The Lipkin–Meshkov–Glick model with 80 fermions: bounds from sums of squares

80 fermions occupy two 80-fold levels a distance 80 apart, in the multiplet of largest quasi-spin. They have the pair-scattering term −(S₊² + S₋²)/2. On the 81 states of S = 40, with [S_x, S_y] = iS_z,
H = −S_x² + S_y² + 80 S_z.
Bound the lowest eigenvalue E.

Bounds are rounded outwards (lower ones down, upper ones up). Gaps and percentages come from the printed numbers, unless stated otherwise.

A coherent state along the unit vector n has ⟨S_x²⟩ = 1580 n_x² + 20, so ⟨H⟩ = −1580 n_x² + 1580 n_y² + 3200 n_z. At n = (0, 0, −1), E ≤ −3200.0. At the unrounded minimum the curvatures of ⟨H⟩/S are 1.000 and 159.0, so harmonic fluctuations would lower its −3200.00 by (√159.0 − √1.000)²/4, to −3233.70 (uncertified). With m the projection on the unrounded best n, the states m = 39 and 38 lie 80.0 and 160 above m = 40, and |⟨40|H|38⟩| ≈ 56.2. Mixing m ≥ 38 gives E ≤ −3217.77, m ≥ 36 gives E ≤ −3224.00, m ≥ 32 gives E ≤ −3228.00 and m ≥ 24 gives E ≤ −3228.82.

Berezin–Lieb. H is an integral over coherent-state projectors, which resolve the identity, of a function found by S_x → 41 n_x and S_x² → 41·41.5 n_x² − 20.5. So E is at least that function's minimum on the sphere. The function is −1701.5 n_x² + 1701.5 n_y² + 3280 n_z. Adding 1701.5 (n² − 1) and completing squares, E ≥ −1701.5 − 1640²/1701.5 ≥ −3282.3.

Real squares. Adding 1 times the Casimir S_x² + S_y² + S_z² = 1640 gives H + 1640 = 2 S_y² + S_z² + 80 S_z. Completing each square, E ≥ −1640 − 40² ≥ −3240.0. Equality would need the sharp values S_y = 0 and S_z = −40, against ΔS_x ΔS_y ≥ |⟨S_z⟩|/2 = 20.

Complex squares are positive too, and bring in the commutators:
A = 0.034 S_x − 0.26 iS_y, A†A = 0.001156 S_x² + 0.0676 S_y² + 0.00884 S_z,
B = 1.034 S_z + 39.87, B†B = 1.069156 S_z² + 82.45116 S_z + 1589.6169.
With 1.034 times the Casimir,
H + 1695.76 = 0.034 S_x² + 2.034 S_y² + 1.034 S_z² + 80 S_z = A†A/0.034 + B†B/1.034 + r S_y² − 39.87²/1.034,
where r = 2.034 − 0.26²/0.034 ≈ 0.046 > 0. So E ≥ −1695.76 − 39.87²/1.034 ≥ −3233.11.

Diagonalization gives E ≤ −3228.8279, which is about 28.8 below the best coherent state's −3200.00. Gaps are shares of that 28.8. The ground state's unrounded moments give ⟨A†A/0.034⟩ ≈ 0.98, ⟨B†B/1.034⟩ ≈ 3.1 and ⟨r S_y²⟩ ≈ 0.18. The harmonic estimate is too low by 17%. The best sums of squares of polynomials of degree d in the spin give these bounds, beside the (uncertified) moments of their dual solutions. Each row has its own certificate, which isn't printed, so d = 1 can beat the rounded squares above.
d | operators | E ≥ | gap | ⟨S_x²⟩ | ⟨S_y²⟩ | ⟨S_z²⟩ | ⟨S_z⟩ | time
1 | 4 | −3232.9922 | 14% | 149.86 | 2.48 | 1487.66 | −38.57 | 30 ms
2 | 9 | −3228.8444 | 0.057% | 102.18 | 3.87 | 1533.96 | −39.13 | 50 ms
3 | 16 | −3228.8281 | 0.00069% | 101.73 | 3.87 | 1534.39 | −39.14 | 0.2 s
exact | – | −3228.8280 | – | 101.73 | 3.87 | 1534.40 | −39.14 | –

For other spins, with the linear terms multiplied by S/40, the energy, that scale and each method's gap are below. The row S = 40 uses the figures above, and the others unrounded ones.
S | E ≤ | scale | Berezin–Lieb | real squares | d = 1 | d = 2
10 | −205.8 | 5.83 | 280% | 71% | 31% | 0.045%
20 | −813.1 | 13.2 | 221% | 52% | 21% | 0.055%
40 | −3228.8 | 28.8 | 186% | 39% | 14% | 0.057%
80 | −12861.8 | 61.9 | 162% | 29% | 10% | 0.057%